9 repelling beads joined by 16 springs

Classical beads a to i move in a plane. Each of the springs ab, ad, ae, bc, bd, bi, cd, cg, ch, de, ef, eh, fg, fh, fi, gh has the energy r²/2, and each of the 36 pairs of beads adds −ln r, r being their distance. Springs can cross. Enclose the lowest energy E₀.

Bounds are rounded outwards (lower ones down, upper ones up), the best c down, and energies in other dimensions up. Unless stated otherwise, gaps come from the printed bounds.

For any w > 0, −ln r ≥ m(w) − wr²/2 with m = (1 + ln w)/2, and equality at w = 1/r². Giving each pair a weight w leaves Σ m(w) plus a quadratic form in the positions, with the matrix Ω = L − L(w), where L is the springs' graph Laplacian and L(w) that of the weights. So Ω ⪰ 0 proves E₀ ≥ Σ m(w).

Equal weights. The degrees are 3, 4, 4, 4, 4, 4, 3, 4, 2, and det(λ − L) = λ(λ − 4)(λ − 6)(λ² − 7λ + 9)(λ⁴ − 15λ³ + 79λ² − 170λ + 124). Its lowest nonzero root, 1.5617, must cover the eigenvalue 9w of L(w), so w = 0.1735 (rounded down) and E₀ ≥ −13.53.

Paths. There are 16, 19, 1 pairs at graph distances D = 1, 2, 3. Try w = c/D². By Cauchy–Schwarz a pair's r² is at most D times the sum of r² along a shortest path, so it loads each spring there by c/D, shared equally among such paths. The loads, divided by c, are
bi fi: 1 + 4/2 = 3
bc ef: 1 + (7/2)/2 + (1/4)/3 = 2.8333
ae cg: 1 + (5/2)/2 + (1/2)/3 = 2.4167
cd eh: 1 + (5/2)/2 + (1/4)/3 = 2.3333
ch de: 1 + (5/2)/2 = 2.25
ab fg: 1 + 2/2 + (1/4)/3 = 2.0833
bd fh: 1 + (3/2)/2 = 1.75
ad gh: 1 + (1/2)/2 + (1/4)/3 = 1.3333
Loads up to 1 keep Ω ⪰ 0, so c ≈ 0.3333. The unrounded c gives m ≈ −0.0493, −0.7425, −1.1479 and E₀ ≥ −16.05. Testing Ω directly allows c = 0.4766, for −9.61.

Free weights. E is convex in the Gram matrix of the beads, so its minimum in 8 dimensions is easy to find, and its unrounded distances give the best w, here rounded down.
pairs | D | r | w | m | r in 2D
ab fg | 1 | 1.457 | 0.471 | 0.1236 | 1.09–1.57
ad gh | 1 | 1.053 | 0.902 | 0.4484 | 0.86–1.03
ae cg | 1 | 1.633 | 0.374 | 0.0083 | 1.81–1.82
bc ef | 1 | 1.760 | 0.322 | −0.0666 | 1.65–2.11
bd fh | 1 | 1.200 | 0.694 | 0.3174 | 1.15–1.26
bi fi | 1 | 1.811 | 0.304 | −0.0954 | 1.75–1.90
cd eh | 1 | 1.536 | 0.423 | 0.0698 | 1.48–1.53
ch de | 1 | 1.387 | 0.519 | 0.1721 | 1.10–1.20
ac eg | 2 | 2.477 | 0.162 | −0.4101 | 2.34–2.49
af bg | 2 | 3.068 | 0.106 | −0.6222 | 3.38–3.41
ah dg | 2 | 3.041 | 0.108 | −0.6128 | 3.27
ai gi | 2 | 2.918 | 0.117 | −0.5728 | 2.97–3.30
be cf | 2 | 1.838 | 0.296 | −0.1087 | 1.10–1.98
bf | 2 | 2.378 | 0.176 | −0.3686 | 2.40
bh df | 2 | 2.648 | 0.142 | −0.4760 | 2.56–2.85
ce | 2 | 1.686 | 0.351 | −0.0235 | 1.09
ci ei | 2 | 2.564 | 0.152 | −0.4419 | 2.07–3.03
dh | 2 | 2.380 | 0.176 | −0.3686 | 2.45
di hi | 2 | 2.812 | 0.126 | −0.5357 | 2.70–3.01
ag | 3 | 3.819 | 0.0685 | −0.8405 | 4.12
Ω has the diagonal 0.692, 1.489, 1.401, 0.91, 1.401, 1.489, 0.692, 0.91, 0.602, and exact elimination finds only the positive pivots 0.692, 1.08, 1.08, 0.243, 0.138, 0.08, 0.02, 0.003. So E₀ ≥ −7.21. Weights of 14 digits (<0.01 s) give −7.17, and with the best of 150 descents in 2D,
−7.17 ≤ E₀ ≤ −6.35.

Relative to the spring energy, which the virial theorem fixes at 18, the gap is 40% with equal weights, 54% with paths, 18% with the best c and 4.6% with free weights. The relaxed optimum spans 3 dimensions (numerically), with Σx² = 12.2, 5.75, 2.22 along its principal axes. The trial has Σx² = 14.4, 6.90. Of the gap, from unrounded values, 8.7% is the quadratic form Ω, and the tangents lose 91.3%, led by the rows of be (24.4%), ce (18.2%) and ab (9.5%). The best energies found in 1D (−0.66) and in 3D (−7.16) obey the same bound.